¹⁰³Sn in the d5/2–g7/2–s1/2–d3/2–h11/2 shell model with a quadrupole force, spin 1/2

¹⁰³Sn is modelled as three neutrons outside an inert ¹⁰⁰Sn core, in the finite basis of the orbits 1d5/2, 0g7/2, 2s1/2, 1d3/2 and 0h11/2 at ε = 0, 0.2, 2.4, 2.6 and 3 MeV. They interact only through the force −0.04 MeV·(r₁r₂/b²)² P₂(cos θ₁₂) between distinct nucleons, for oscillator orbitals of length b. Bound E, the lowest of the 20 levels with spin I = 1/2 and either parity.

Bounds are rounded outwards (lower ones down, upper ones up). Gaps come from the printed numbers.

Some diagonal elements of the interaction V, in MeV:
d5/2–d5/2, J = 0, 2, 4: −0.277, −0.028, 0.138
d5/2–g7/2, J = 1…6: −0.244, −0.123, 0.045, 0.125, 0.129, −0.104
d5/2–s1/2, J = 2, 3: −0.045, 0.224
g7/2–g7/2, J = 0, 2, 4, 6: −0.288, −0.134, 0.096, 0.096
g7/2–s1/2, J = 3, 4: 0, 0
s1/2–s1/2, J = 0: 0
Between J = 0 pairs in d5/2, g7/2, s1/2, d3/2, h11/2, V ≈ [−0.277, −0.024, −0.388, −0.085, 0; −0.024, −0.288, 0, −0.262, 0; −0.388, 0, 0, −0.317, 0; −0.085, −0.262, −0.317, −0.242, 0; 0, 0, 0, 0, −0.414].

Average over all determinants of (d5/2)³. Pair counts times means of the unrounded V are 3·0.055 for d5/2–d5/2. With Σε = 0, this centroid, taken without regard to spin, is 0.17.

H is the sum over 3 pairs of V + (ε₁ + ε₂)/2, whose lowest eigenvalues are at least −0.344 (J = 0⁺), −0.173 (J = 1⁺), −0.153 (J = 2⁺) and −0.111 (J = 0⁺). So E ≥ 3·(−0.344) ≥ −1.04. By Sasaki's bound one pair state holds at most (3 − 1)/2 = one pair, so filling the multiplets gives E ≥ 1·(−0.344) + 2·(−0.173) ≥ −0.69.

Minimizing ⟨H⟩ over two-body density matrices that obey necessary conditions gives a lower bound. Coupled to good angular momentum, the matrix has 160 entries, with ⟨I²⟩ = 3/4. D, Q and G require ⟨O†O⟩ ≥ 0 for O = aa, a†a† and a†a, and T1 and T2 require ⟨O†O + OO†⟩ ≥ 0 for a†a†a† and a†a†a, in blocks labelled by the rank and parity of O. Where a row's optimum clearly violates a block not yet imposed, one is named.
conditions | blocks, largest size | E ≥ | gap | violated eigenvalue | time
D | 17, 9 | −0.81 | 115% | G(1⁺): −0.33 | 50 ms
DQ | 34, 9 | −0.81 | 115% | G(1⁺): −0.33 | 0.1 s
DG | 37, 14 | −0.45 | 67% | T2(1/2⁺): −0.029 | 0.2 s
DQG | 54, 14 | −0.45 | 67% | T2(1/2⁺): −0.029 | 0.2 s
+T1 | 81, 37 | −0.45 | 67% | T2(1/2⁺): −0.029 | 1 s
+T2 | 112, 118 | −0.42 | 63% | – | 13 s
From above, diagonalization in the better parity sector (245 states, 50 ms) gives 0.06. So −0.42 ≤ E ≤ 0.06 MeV, with the lower bound from the +T2 row, whose own certificate isn't printed. Gaps to that upper bound are shares of 0.759 MeV, the depth of V's lowest eigenvalue.

In the trial state, the DQG certificate's squares make up its gap of 0.51 MeV (G 84%, D 16%). Of its 20 G blocks, these matter most. Listed, from unrounded values, are the lowest eigenvalue at the DQ optimum, the MeV lost if the block is dropped, and its squares' value in the trial state.
block | eigenvalue | loss | value
(1⁺) | −0.33 | 0.075 | 0.22
(2⁺) | −0.05 | 0.016 | 0.05
(3⁺) | −0.31 | 0.015 | 0.15

The orbits' occupations (uncertified), and the number of pairs in the fullest J = 0 state:
optimum | d5/2 | g7/2 | s1/2 | d3/2 | h11/2 | pairs
DQ | 2.54 | 0.40 | 0.05 | 0.01 | <0.001 | 2.30
DQG | 1.55 | 1.42 | 0.02 | 0.02 | <0.001 | 1.00
+T1 | 1.55 | 1.42 | 0.02 | 0.02 | <0.001 | 1.00
+T2 | 1.57 | 1.40 | 0.02 | 0.02 | <0.001 | 1.04
diagonalization | 1.96 | 1.01 | 0.01 | 0.02 | 0 | 0.002

The lowest level of each of these spins, with the same H, has these two lower bounds and upper bound:
I | DQG | +T2 | E ≤
1/2 | −0.45 | −0.42 | 0.06
3/2 | −0.48 | −0.44 | −0.07
5/2 | −0.49 | −0.44 | −0.16
7/2 | −0.47 | −0.42 | −0.34
9/2 | −0.39 | −0.34 | −0.08
11/2 | −0.27 | −0.23 | 0.10
13/2 | −0.14 | −0.08 | 0.28
These figures can't order I = 1/2, 3/2, 5/2 or 9/2 against I = 7/2. Above the I = 7/2 level, I = 11/2 lies at 0.11 to 0.52 and I = 13/2 lies at 0.26 to 0.70 MeV.